Choosing N-representability conditions beyond P, Q and G: 9 electrons in 8 orbitals of the radical S=C1O[CH]S1 with its S1–C2 bond stretched to 3.20 Å

The radical C₂HOS₂ (SMILES S=C1O[CH]S1, with its heavy atoms numbered from the left), with its S1–C2 bond stretched from 1.61 to 3.20 Å. It lies in the xy plane. Bond lengths in Å: C2–O 1.35; C2–S5 1.82. We keep 9 electrons in 8 localized ROHF/6-31G orbitals of the doublet, and freeze the other 44. Filled in the mean field: 1 = σ(C2–S5), 2 = sp(S5), 3 = sp(C2), 4 = pz(S1). Half filled: 5 = pz(C2) − pz(C4). Empty: 6 = p(S1), 7 = πz*(C2–O), 8 = σ*(C2–S5).

H = Σ h_pq E_pq + ½ Σ (pq|rs)(E_pq E_rs − δ_qr E_ps), where E_pq = a_p†a_q + b_p†b_q, and a and b annihilate up and down electrons. Our bounds are for this finite model, defined by these rounded integrals, with h_pq = h_qp, (pq|rs) = (qp|rs) = (rs|pq) and all others zero. Repulsion integrals under 8 were replaced by their mean field. All energies are in millihartree.
h11 = −3395, h22 = −2907, h33 = −2993, h44 = −1808, h55 = −2156, h66 = −1894, h77 = −2649, h88 = −2673, h12 = −188, h13 = −177, h16 = −45, h18 = −135, h23 = 22, h28 = 183, h36 = 140, h38 = −98, h45 = −2, h47 = −7, h57 = −254, h68 = 13
(11|11) = 582, (11|22) = 372, (11|33) = 390, (11|44) = 135, (11|55) = 291, (11|66) = 151, (11|77) = 413, (11|88) = 511, (22|22) = 579, (22|33) = 208, (22|44) = 107, (22|55) = 241, (22|66) = 113, (22|77) = 250, (22|88) = 362, (33|33) = 645, (33|44) = 188, (33|55) = 241, (33|66) = 222, (33|77) = 485, (33|88) = 421, (44|44) = 469, (44|55) = 107, (44|66) = 416, (44|77) = 148, (44|88) = 137, (55|55) = 502, (55|66) = 116, (55|77) = 300, (55|88) = 280, (66|66) = 466, (66|77) = 169, (66|88) = 155, (77|77) = 501, (77|88) = 427, (88|88) = 498
(12|12) = 28, (13|13) = 21, (17|17) = 19, (18|18) = 133, (27|27) = 12, (28|28) = 43, (35|35) = 10, (36|36) = 18, (37|37) = 69, (38|38) = 38, (46|46) = 26, (57|57) = 50, (78|78) = 24
(11|12) = 35, (11|13) = 33, (11|16) = 20, (11|18) = 30, (11|23) = −9, (11|28) = −58, (11|36) = −39, (11|38) = 46, (11|57) = 42, (22|16) = 14, (22|18) = −101, (22|28) = 24, (22|36) = −15, (22|38) = 32, (22|57) = −15, (22|68) = −9, (33|16) = 8, (33|18) = 129, (33|23) = −8, (33|28) = −40, (33|36) = −73, (33|38) = −30, (33|47) = 8, (33|57) = 97, (33|68) = 12, (44|16) = −15, (44|18) = 17, (44|28) = −9, (44|36) = 31, (44|38) = −10, (44|47) = −9, (44|57) = 16, (55|16) = 10, (55|18) = 8, (55|28) = −8, (55|36) = −20, (55|38) = 10, (55|57) = −58, (66|16) = −16, (66|18) = 24, (66|28) = −11, (66|36) = 33, (66|38) = −13, (66|57) = 21, (77|13) = 19, (77|16) = 12, (77|18) = 106, (77|23) = −8, (77|28) = −37, (77|36) = −54, (77|47) = 8, (77|57) = 70, (77|68) = 8, (88|12) = 15, (88|13) = 23, (88|16) = 18, (88|18) = 59, (88|28) = −40, (88|36) = −45, (88|38) = 28, (88|57) = 50
(12|18) = −15, (12|28) = −31, (13|18) = 17, (13|38) = 25, (15|37) = 9, (15|78) = 9, (17|35) = 8, (17|37) = 19, (17|78) = 18, (18|28) = −12, (18|36) = −19, (18|57) = 43, (18|68) = 9, (28|57) = −11, (35|37) = 27, (36|57) = −13, (37|67) = −11, (37|78) = 18

How cheaply can we bound the energy E of the lowest doublet to within 0.5? The variational 2-RDM (two-electron reduced density matrix) lower bound, or bootstrap, is a semidefinite program. Its unknowns are the one- and two-body moments (expectation values), and it minimizes ⟨H⟩ under conditions that the true state meets. The moments that it finds, the minimizer, need not be those of any state. They can be taken real, and averaged over spin rotations and the changes of orbitals' signs that leave H unchanged. For an open shell, averaging over rotations makes the program smaller but the bound weaker. We start with the sum rules ⟨N⟩ = 9, ⟨E_pq N⟩ = 9⟨E_pq⟩ and ⟨S²⟩ = ¾, and with ⟨O†O⟩ ≥ 0 for every O that removes two electrons (the P condition), adds two (Q) or moves one (G). At each step we try further conditions, going on to larger ones, up to a limit, if none gains much. We shortlist them by their results, and from that list keep the cheapest that meets the target, or else the cheapest that gains at least nine tenths as much as the best.

For orbital 1, say, α1 = a1†a1, β1 = b1†b1, α1′ = 1 − α1, n1 = E11, m1 = 2 − n1, q1 = n1 − 1, S1 is its spin, and s1 and d1 project on single and double occupation. A configuration lists the number of electrons in each orbital. The upper bound comes from a trial state, here the lowest doublet eigenvector, at −14928.21. Its main configurations, with their weights rounded down, are 22211100 96.5%, 22011120 1.1%, 02211102 0.95%, 12210111 0.28%, 22012110 0.23%, 22211001 0.14%. Numbers are computed in floating point unless they are called proved. Proved bounds are rounded outwards. Unproved energies and gains can be off by 1 in their last digit, as we round them so that they add up. Working uses the printed numbers, an expectation value given without working uses the unrounded moments, and a 0 may be a small number rounded.

Step 1. P, Q and G give −14940.90, which leaves a gap of 12.69. We show a few of the moments, rounded, in units of 10⁻³. We mostly pick ones that differ a lot from the trial state's, or that a test below depends on.
moment | meaning | trial state | minimizer
d7 | πz*(C2–O) doubly occupied | 12 | 28
q5 | excess electrons in orbital 5 | −1 | 40
S3·S6 | spin correlation of sp(C2) and p(S1) | 0 | −73
S5·S6 | spin correlation of orbital 5 and p(S1) | −495 | −222
S5·S7 | spin correlation of orbital 5 and πz*(C2–O) | 0 | −53
S6·S7 | spin correlation of p(S1) and πz*(C2–O) | −3 | −39
E75 | an electron from orbital 5 to πz*(C2–O) | 6 | 94
Against the trial state, the minimizer changes the terms of H that move no electrons by +58.6. Among the others, it saves most on moving an electron from orbital 5 to πz*(C2–O) (−19.1), then an electron from sp(C2) to p(S1) (−10.0), then an electron from σ(C2–S5) to sp(C2) (−9.2).

Erdahl's T1 condition is ⟨O†O + OO†⟩ ≥ 0 for any sum O of products of three annihilators. The three-body terms cancel. T2 is like T1, but for products of a creator followed by two annihilators. The negative eigenvalues of the whole T1 matrix, over spin orbitals, add up to −850 in those units, with most weight on products of the orbitals 456 (10%), 367 (9%), 357 (8%) and 557 (5%). Those of T2 add up to −3263, led by 7†57 (3%), 6†37 (3%), 4†46 (3%) and 7†67 (3%).

To find the numbered tests, we scan thousands of simple inequalities at the minimizer, and pick a few that it breaks, favouring short ones with a large estimated gain.

(1) The spin of πz*(C2–O) can't pair fully with orbital 5 and p(S1) at once. They have spin j ≤ 1, and its product with a spin ½ is at least −(j + 1)/2. So S7·(S5 + S6) ≥ −s7.
⟨s7 + S5·S7 + S6·S7⟩ = 45 + (−53) + (−39) = −47, which is impossible. The trial state gives 3.7.

(2) The spin of orbital 5 can couple to πz*(C2–O) only while that holds one electron, and S5·S7 is −¾ in a singlet and ¼ in a triplet. So S5·S7 ≥ −¾ s7.
⟨¾ s7 + S5·S7⟩ = ¾(45) + (−53) = −19.25, which is impossible. The trial state gives 4.9.

(3) An odd number of electrons in πz*(C2–O) leaves a net spin. With Y = 2 q5 + n7 − 1 and T = 2 S2 + S7, Y + 2Tz is odd, so its square is at least 1, and averaging over rotations gives 3Y² + 4T² ≥ 3.
⟨Y²⟩ = ⟨5 − 4 q5 − n7 − 4 s5 + 2 d7 + 4 q5n7⟩ = 5000 − 4(40) − 102 − 4(958) + 2(28) + 4(−30) = 842
⟨T²⟩ = ⟨3 s2 + ¾ s7 + 4 S2·S7⟩ = 3(4) + ¾(45) + 4(0) ≈ 46
⟨3Y² + 4T² − 3⟩ = 3(842) + 4(46) − 3000 = −290, which is impossible. The trial state gives 94. Mixing in 290/384 ≈ 76% of the trial state would repair it, so alone it can close at most that much of the gap.

T2′ extends T2 by letting each of its two squares add its own single annihilators, on any of the same orbitals, to O. Braces limit O to some orbitals. Three sets in braces give the orbitals for each of O's three factors. Doublet or quartet limits O to that spin. We can ask that a few orbitals have a positive reduced density matrix, with only the electron numbers and spins that the other orbitals can complete. Its higher moments are new unknowns, shared with any other condition on those orbitals. A triangle inequality says that the probabilities of an occupation pattern on three spin orbitals and of its opposite have a nonnegative sum.
A condition's cost is its number of Lagrange multipliers: one for an equation or inequality, and r(r + 1)/2 for each spin block with r rows, which makes 6304 for P, Q and G. Its least eigenvalue is that of its matrix at the current minimizer, in the moments' units, with a row for each distinct product of operators. Its gain is the rise in the bound when we add it and solve again. A density matrix has a row for each allowed state. Higher moments are chosen to make the least eigenvalue as large as possible, even where kept conditions share them.
To search for good orbitals for a type of condition, we estimate the gains of many choices, solve with up to three of the most promising, and list the best. Other candidates may just take the orbitals of a numbered test. In all we solve with 16 conditions, and list 11.
condition | cost | least eigenvalue | gain
(3) alone | 1 | – | 0.55
density matrix of {5,7} | 15 | −3.7 | 1.54
T2′ on {5,7} | 81 | −14 | 0.49
density matrix of {2,5,7} | 105 | −0.93 | 1.66
density matrix of {5,6,7} | 105 | −1.6 | 1.79
(1) for every choice of orbitals | 168 | – | 0.33
T2 on {3,4,5,7}†{7}{1,3,5} | 378 | −16 | 0.81
T1 on {3,7}{1,3,5}{1,5,6,7,8} | 925 | −19 | 4.59
density matrix of {1,3,7,8} | 944 | −0.24 | 3.89
all triangle inequalities | 1120 | −14 | 1.64
quartet T2 on {1,3,6,7,8}†{1,5,7,8}{3,5,7,8} | 1275 | −22 | 3.26
We keep T1 on {3,7}{1,3,5}{1,5,6,7,8}, and the gap falls to 8.10.

Step 2. The unit is now 10⁻⁴.
moment | meaning | trial state | minimizer
S1·S6 | spin correlation of σ(C2–S5) and p(S1) | 0 | −107
S3·S6 | spin correlation of sp(C2) and p(S1) | −3 | −386
S4·S5 | spin correlation of pz(S1) and orbital 5 | −4969 | −6367
S5·S6 | spin correlation of orbital 5 and p(S1) | −4952 | −2533
E75 | an electron from orbital 5 to πz*(C2–O) | 57 | 524

The negative eigenvalues of T1 add up to −5826, led by 456 (17%), 168 (6%), 357 (5%) and 367 (4%). Those of T2 add up to −25232, led by 4†46 (5%), 4†56 (4%), 5†46 (4%) and 6†45 (4%).

(4) An odd number of electrons in p(S1) leaves a net spin. With Y = q6 and T = 2 S1 + 2 S3 + S6, Y + 2Tz is odd, so 3Y² + 4T² ≥ 3.
⟨Y²⟩ = ⟨1 − s6⟩ = 10000 − 9854 = 146
⟨T²⟩ = ⟨3 s1 + 3 s3 + ¾ s6 + 8 S1·S3 + 4 S1·S6 + 4 S3·S6⟩ = 3(129) + 3(353) + ¾(9854) + 8(−35) + 4(−107) + 4(−386) = 6584.5
⟨3Y² + 4T² − 3⟩ = 3(146) + 4(6584.5) − 30000 = −3224, which is impossible. The trial state gives 747. So alone it can close at most 3224/3971 ≈ 81% of the gap.

(5) W = S3·S6 − S3·S7 vanishes unless sp(C2) has an unpaired electron. If only orbital 6 has one too, W ≥ −¾, and if only 7 has, W ≥ −¼. If both have, W is 0 in the quartet and ±½√3 in the doublets. So, rounding down, W ≥ −⅞ s3.
⟨⅞ s3 + S3·S6 − S3·S7⟩ = ⅞(353) + (−386) − 45 ≈ −122, which is impossible. The trial state gives 24.9.

We solve with 15 conditions, and list 11.
condition | cost | least eigenvalue | gain
(4) alone | 1 | – | 0.24
density matrix of {1,3,6} | 105 | −7.6 | 0.51
density matrix of {3,6,7} | 105 | −6.1 | 0.41
quartet T2 on {1,2,3,8}†{1,6,8}{3,6,8} | 300 | −128 | 1.20
T1 on {4,5}{6,7}{3,4,5,6,7} | 336 | −491 | 0.43
density matrices of all pairs | 420 | −22 | 0.31
T2′ on {1,3,8} | 606 | −38 | 0.57
density matrix of {1,3,6,8} | 944 | −2.1 | 2.33
density matrix of {1,3,7,8} | 944 | −1.1 | 1.55
all triangle inequalities | 1120 | −81 | 0.24
T2 on {3,4,7}†{3,4,6,7}{3,4,6,7} | 1347 | −108 | 0.45
We keep the density matrix of {1,3,6,8}, and the gap falls to 5.77.

Step 3.
moment | meaning | trial state | minimizer
q6n7 | excess electrons in p(S1) times electrons in πz*(C2–O) | −9 | 192
S4·S5 | spin correlation of pz(S1) and orbital 5 | −4969 | −5837
S4·S7 | spin correlation of pz(S1) and πz*(C2–O) | −32 | −215
S5·S6 | spin correlation of orbital 5 and p(S1) | −4952 | −3238
E75 | an electron from orbital 5 to πz*(C2–O) | 57 | 401

The negative eigenvalues of T1 add up to −5199, led by 456 (10%), 357 (7%), 367 (7%) and 347 (5%). Those of T2 add up to −20150, led by 4†46 (4%), 7†47 (3%), 4†56 (3%) and 5†46 (3%).

(6) The spin of πz*(C2–O) can't pair fully with pz(S1), orbital 5 and p(S1) at once. They have spin j ≤ 3/2. So S7·(S4 + S5 + S6) ≥ −(5/4) s7.
⟨(5/4) s7 + S4·S7 + S5·S7 + S6·S7⟩ = (5/4)(211) + (−215) + (−166) + (−135) ≈ −252, which is impossible. The trial state gives 22.5.

(7) An orbital that is empty or doubly occupied acts as a spin ½ (Anderson's pseudospin), which adding a pair flips. W = ¼[(n6 − 1)(n7 − 1) + (E67² + E76²)] is a product of the pseudospins of p(S1) and πz*(C2–O). It is ¼ or −¾ if neither is singly occupied, and otherwise 0. So W ≤ ¼(1 − s6).
⟨¼(1 − s6) − W⟩ = ⟨¼ + ¼ q6 − ¼ s6 − ¼ q6n7 − ½ E76²⟩ = 2500 + ¼(33) − ¼(9859) − ¼(192) − ½(39) = −24, which is impossible. The trial state gives 7.8.

We solve with 27 conditions, and list 12. From a long list like this one we also drop some at random, but never the best of all.
condition | cost | least eigenvalue | gain
(6) alone | 1 | – | 0.09
density matrix of {6,7} | 15 | −12 | 0.03
(7) for every choice of orbitals | 56 | – | 0.03
T1 on {4,7}{3,6,7}{4,5,6,7} | 423 | −252 | 0.50
density matrix of {4,5,6,7} | 944 | −8.5 | 0.58
density matrix of {3,4,6,7} | 944 | −3.9 | 1.00
density matrix of {1,3,7,8} | 944 | −0.46 | 0.54
T2 on {4,7}†{5,6,7}{3,4,6,7} | 991 | −259 | 0.32
T1 on {1,2,3,5,7,8} | 2695 | −74 | 1.09
T1 on {1,2,3,5,6,7,8} | 6958 | −79 | 1.67
T1 on {3,5,7}{1,4,5,7,8}{1,2,3,4,6,7,8} | 7501 | −290 | 1.87
quartet T2 on {1,3,4,5,7,8}†{1,4,5,6,7,8}{3,4,5,6,7,8} | 8001 | −147 | 1.07
We keep T1 on {3,5,7}{1,4,5,7,8}{1,2,3,4,6,7,8}, and the gap falls to 3.90.

Step 4.
moment | meaning | trial state | minimizer
S3·S6 | spin correlation of sp(C2) and p(S1) | −3 | −129
S4·S7 | spin correlation of pz(S1) and πz*(C2–O) | −32 | −152
S5·S6 | spin correlation of orbital 5 and p(S1) | −4952 | −4423
E75 | an electron from orbital 5 to πz*(C2–O) | 57 | 310
E74q6 | an electron from pz(S1) to πz*(C2–O), times excess electrons in p(S1) | 1 | −117
Against the trial state, the minimizer changes the terms of H that move no electrons by +15.0. Among the others, it saves most on moving an electron from orbital 5 to πz*(C2–O) (−4.0), then an electron from σ(C2–S5) to sp(C2) (−2.4), then an electron from sp(C2) to p(S1) (−2.3).

The negative eigenvalues of T1 add up to −860, led by 148 (19%), 466 (9%), 667 (7%) and 366 (7%). Those of T2 add up to −4453, led by 7†47 (5%), 4†18 (4%), 8†48 (3%) and 6†46 (3%).

(8) W = 3 S4·S7 + 2 S5·S7 vanishes unless πz*(C2–O) has an unpaired electron. If only orbital 4 has one too, W ≥ −9/4, and if only 5 has, W ≥ −3/2. If both have, W is 5/4 in the quartet and −5/4 ± ½√7 in the doublets. So, rounding down, W ≥ −(21/8) s7.
⟨(21/8) s7 + 3 S4·S7 + 2 S5·S7⟩ = (21/8)(169) + 3(−152) + 2(−109) ≈ −230, which is impossible. The trial state gives 78.

(9) This tests the amplitude for moving an electron from pz(S1) to πz*(C2–O) with the T2 operators u = b7†a6b6, v = b4†a6b6 and w = β7a4, writing (u,v) for ⟨u†v + vu†⟩.
(u,u) = ⟨α6β6β7′ + α6′β6′β7⟩ = ⟨½ + ½ q6 − ½ s6 − ½ q6n7⟩ = 5000 + ½(6) − ½(9914) − ½(53) = 19.5
(v,v) = ⟨β4′α6β6 + β4α6′β6′⟩ = ⟨½ − ½ s6 − ½ q4q6⟩ = 5000 − ½(9914) − ½(−30) = 58
(w,w) = ⟨α4β7 + α4′β7⟩ = ⟨½ n7⟩ = ½(452) = 226
(u,v) = ⟨b7†b4 − b7†b4α6 − b7†b4β6⟩ = ⟨−½ E74q6⟩ = −½(−117) = 58.5
(u,w) = ⟨−a4†b7†b6a6⟩ = ⟨−½ E46E76⟩ = −½(−94) = 47
(v,w) = 0
For O = 6u − 4v − w, (O,O) = 36(19.5) + 16(58) + 226 − 48(58.5) − 12(47) + 8(0) = −1516, which is impossible. The trial state gives 920. So alone it can close at most 1516/2436 ≈ 62% of the gap.

We solve with 13 conditions, and list 10.
condition | cost | least eigenvalue | gain
(9) alone | 1 | – | 0.03
density matrix of {4,5,7} | 105 | −3.7 | 0.06
density matrix of {3,4,6,7} | 944 | −2.3 | 0.48
T2 on {1,3,4,5,7}†{4,6}{4,6,7,8} | 2155 | −59 | 0.09
T2′ on {3,4,6,7} | 2928 | −120 | 0.20
T1 on {1,2,3,5,6,7,8} | 6958 | −27 | 0.54
all of T1 | 15792 | −89 | 0.92
T2 on {1,3,5,6,7,8}†{1,3,4,7}{1,3,4,5,6,7} | 22098 | −59 | 0.29
quartet T2 | 25200 | −61 | 0.68
T2′ on {1,3,5,6,7,8} | 30201 | −61 | 1.44
We keep T2′ on {1,3,5,6,7,8}, and the gap falls to 2.46.

Step 5.
moment | meaning | trial state | minimizer
S4·S7 | spin correlation of pz(S1) and πz*(C2–O) | −32 | −118
S4·S8 | spin correlation of pz(S1) and σ*(C2–S5) | 5 | −99
S6·S7 | spin correlation of p(S1) and πz*(C2–O) | −28 | −51
E75 | an electron from orbital 5 to πz*(C2–O) | 57 | 185
E74m4 | an electron from pz(S1) to πz*(C2–O), times holes in pz(S1) | −197 | −426

The negative eigenvalues of T1 add up to −711, led by 148 (16%), 466 (11%), 445 (6%) and 178 (5%). Those of T2 add up to −3200, led by 8†48 (7%), 7†47 (6%), 4†18 (5%) and 6†46 (4%).

(10) The spin of πz*(C2–O) can't pair fully with pz(S1) and p(S1) at once. They have spin j ≤ 1. So S7·(S4 + S6) ≥ −s7.
⟨s7 + S4·S7 + S6·S7⟩ = 128 + (−118) + (−51) = −41, which is impossible. The trial state gives 7.6. So alone it can close at most 41/48.6 ≈ 84% of the gap.

(11) This tests the amplitude for moving an electron from pz(S1) to πz*(C2–O) with the T2 operators u = b7†a4a7 and v = b4†a4a7.
(u,u) = ⟨α4α7β7′ + α4′α7′β7⟩ = ⟨½ n7 − d7 + ⅔ S4·S7⟩ = ½(392) − 132 + ⅔(−118) ≈ −14.7, which is already impossible
(v,v) = ⟨α4β4′α7 + α4′β4α7′⟩ = ⟨½ s4 + ⅔ S4·S7⟩ = ½(9937) + ⅔(−118) ≈ 4890
(u,v) = ⟨b7†b4 − b7†b4α4 − b7†b4α7⟩ = ⟨−½ E74n7 + ½ E74m4⟩ = −½(−2) + ½(−426) = −212
For O = 20u + v, (O,O) = 400(−14.7) + 4890 + 40(−212) = −9470, which is impossible. The trial state gives 6099.

We solve with 7 conditions, and list 6.
condition | cost | least eigenvalue | gain
(10) alone | 1 | – | 0.01
(11) with any coefficients | 3 | −23 | 0.01
(11) for every choice of orbitals | 56 | – | 0.01
density matrix of {3,4,6,7} | 944 | −1.8 | 0.40
all of T1 | 15792 | −81 | 0.42
T2′ on {3,4,5,6,7,8} | 30201 | −134 | 0.57
We keep T2′ on {3,4,5,6,7,8}, and the gap falls to 1.89.

Step 6.
moment | meaning | trial state | minimizer
S1·S4 | spin correlation of σ(C2–S5) and pz(S1) | 0 | −112
S3·S6 | spin correlation of sp(C2) and p(S1) | −3 | −53
S5·S7 | spin correlation of orbital 5 and πz*(C2–O) | −2 | −46
E63 | an electron from sp(C2) to p(S1) | −4 | 79
E75 | an electron from orbital 5 to πz*(C2–O) | 57 | 149

The negative eigenvalues of T1 add up to −298, led by 148 (41%), 445 (6%), 248 (5%) and 446 (4%). Those of T2 add up to −1554, led by 1†14 (13%), 4†18 (11%), 1†16 (4%) and 1†15 (4%).

We solve with 5 conditions, and list 4.
condition | cost | least eigenvalue | gain
density matrices of all pairs | 420 | −10 | 0.00
density matrix of {1,2,6,8} | 944 | −0.09 | 0.11
all of T1 | 15792 | −29 | 0.22
T2′ on {1,2,3,4,6,8} | 30201 | −57 | 0.35
We keep T2′ on {1,2,3,4,6,8}, and the gap falls to 1.54.

Step 7.
moment | meaning | trial state | minimizer
m3 | holes in sp(C2) | 327 | 406
S3·S6 | spin correlation of sp(C2) and p(S1) | −3 | −52
S5·S7 | spin correlation of orbital 5 and πz*(C2–O) | −2 | −46
E63 | an electron from sp(C2) to p(S1) | −4 | 81
E75 | an electron from orbital 5 to πz*(C2–O) | 57 | 148
Against the trial state, the minimizer changes the terms of H that move no electrons by +5.80. Among the others, it saves most on moving an electron from orbital 5 to πz*(C2–O) (−1.55), then an electron from sp(C2) to p(S1) (−0.91), then an electron from σ(C2–S5) to sp(C2) (−0.79).

The negative eigenvalues of T1 add up to −135, led by 456 (13%), 445 (13%), 446 (11%) and 146 (9%). Those of T2 add up to −544, led by 5†18 (6%), 4†18 (5%), 1†15 (3%) and 4†16 (3%).

We solve with 4 conditions, and list 3.
condition | cost | least eigenvalue | gain
density matrix of {1,4,6,7} | 944 | −0.19 | 0.00
all of T1 | 15792 | −18 | 0.11
T2 on {1,2,3,5,6,7,8}†{1,2,5,7,8}{1,2,3,5,6,7,8} | 59640 | −8.9 | 0.21
We keep T2 on {1,2,3,5,6,7,8}†{1,2,5,7,8}{1,2,3,5,6,7,8}, and the gap falls to 1.33.

In one more step we solve with 3 conditions, but the one that we would keep narrows the gap by only 4%. We stop without it.

These seven additions cost 159613, and fall short of the target. Leaving out each addition in turn would lose 0.00, 0.00, 0.03, 0.43, 0.42, 0.14 and 0.21. For comparison, P, Q and G would leave 3.81 with all of T1 at a cost of 15792, or 0.56 with all of T2′ at a cost of 164856.

For the member of the multiplet with Sz = S, which S₊ annihilates, instead of the average over rotations, P, Q and G alone would cost 18200 and leave an energy gap of 10.81.

For the conditions that we kept, the Lagrange multipliers write H as a constant plus terms with nonnegative expectation values (a sum-of-squares certificate, too long to print). Rounding them and the trial state, checking in exact arithmetic and rounding the result outwards proves −14929.54 ≤ E ≤ −14928.20.
Evaluating the certificate in the trial state shows where the remaining gap is, rounded so as to add up: 0.05 in P, 0.04 in Q, 0.09 in G, 0.01 in the density matrix of {1,3,6,8}, 0.08 in T1 on {3,5,7}{1,4,5,7,8}{1,2,3,4,6,7,8}, 0.45 in T2′ on {1,3,5,6,7,8}, 0.23 in T2′ on {3,4,5,6,7,8}, 0.13 in T2′ on {1,2,3,4,6,8} and 0.25 in T2 on {1,2,3,5,6,7,8}†{1,2,5,7,8}{1,2,3,5,6,7,8}. The other condition has under 0.01.